The saturation field of the spin-3/2 XXZ bond-alternating chain with single-ion anisotropy and biquadratic exchange

Each cell n ∈ ℤ has spins aₙ and bₙ of length 3/2 (ħ = 1), and

H = H₀ − h Sᶻ_total, with H₀ = Σₙ [aˣₙbˣₙ + aʸₙbʸₙ + 2 aᶻₙbᶻₙ − 0.75 (bˣₙaˣₙ₊₁ + bʸₙaʸₙ₊₁) − 1.5 bᶻₙaᶻₙ₊₁ + (aᶻₙ)² + (bᶻₙ)² − 0.2 (aₙ·bₙ)²].

Bracket h_sat, the least h at which the polarized state is a ground state.

Bounds and percentage ranges are rounded outwards (lower ends down, upper ends up). Excesses come from the printed numbers.

The polarized state has ⟨H₀⟩ = 2 × 9/4 − 1.5 × 9/4 + 2 × 9/4 − 0.2 × 81/16 = 4.6125 per cell. A magnon (one spin lowered by a step) of momentum k costs an eigenvalue of h + T, where the Hermitian matrix T has

T_aa = −2.3, T_bb = −2.3, T_ab = 1.05 − 1.125 e^(−ik).

With u = cos k, det(h + T) = h² − 4.6h + 2.3625u + 187/64. This is (h − 2.375)(h − 2.225) at k = 0 and (h − 4.475)(h − 0.125) at k = π. Over all k, the largest root in h occurs at k = π. Below it a magnon lowers the energy, so h_sat ≥ h₁ = 4.475, where det(h + T) = 2.3625(u + 1).

N magnons that change H₀ by E prove h_sat ≥ −E/N. A site named twice is lowered twice. Each row below limits the span from the first magnon to the last, in sites ordered a₁, b₁, a₂, …, which cramps the larger N.

N | greatest span | states | momentum | mean span | h_sat ≥ | above h₁?
2 | 48 | 98 | 0 | 4.7 | 4.4880 | yes
3 | 24 | 650 | π | 7.0 | 4.4960 | yes
4 | 12 | 908 | 0 | 6.5 | 4.4883 | yes
5 | 8 | 956 | π | 5.6 | 4.4310 | no
6 | 6 | 784 | 0 | 4.9 | 4.2682 | no

The three magnons favour b₁a₂a₃ (2.6%), b₁b₂a₃ (2.6%) and a₁b₂a₃ (2.1%), with the rest spread over other configurations. A matrix-product state of bond dimension 16 has ⟨H₀⟩ ≤ 1.25211 and ⟨Sᶻ⟩ ≥ 2.25587 per cell, which gives h_sat ≥ (4.6125 − 1.25211)/(3 − 2.25587) ≥ 4.5158.

From above, H is the sum of the translates of

K = aˣ₁bˣ₁ + aʸ₁bʸ₁ + 2 aᶻ₁bᶻ₁ − (3/4) (bˣ₁aˣ₂ + bʸ₁aʸ₂) − (3/2) bᶻ₁aᶻ₂ + (1/2) [(aᶻ₁)² + (aᶻ₂)²] + (bᶻ₁)² − (1/5) (a₁·b₁)² − h[(1/2) (aᶻ₁ + aᶻ₂) + bᶻ₁],

whose polarized state lies below all its states with 1, 2, 3 and 4 magnons beyond h ≈ 7.542, 7.446, 6.853 and 4.869 respectively (no larger number needs more than the highest of these), so h_sat ≤ 7.542. Longer runs of sites, and added terms that cancel between translates, give these upper bounds:

best cluster tried of each length | equal shares | best terms added | excess over 4.5158 | time
a₁b₁a₂ | 7.542 | 4.556 | 0.89% | 0.1 s
a₁…b₂ | 4.964 | 4.546 | 0.67% | 0.3 s
a₁…a₃ | 6.305 | 4.534 | 0.40% | 2 s

So 4.5158 ≤ h_sat ≤ 4.534, which exceeds h₁ by 0.91 to 1.32%. The lower bound comes from the matrix-product state, and the upper from the row a₁…a₃, by separate certificates that are not printed.

With coupling g on (aₙ·bₙ)², and 2, 3 and 4 magnons kept within spans of only 32, 16 and 10 sites, which can understate or hide their binding:

g | h₁ | reached at | from 2 to 4 magnons | best upper bound on a₁…a₃
−0.1 | 4.925 | k = π | not needed | 4.9251
−0.3 | 4.025 | k = π | 4.3370 (N = 4) | 4.4806
−0.4 | 3.575 | k = π | 4.3395 (N = 4) | 4.5795
−0.6 | 2.675 | k = π | 4.4847 (N = 4) | 4.8896
−0.8 | 2.375 | k = 0 | 4.6807 (N = 4) | 5.3315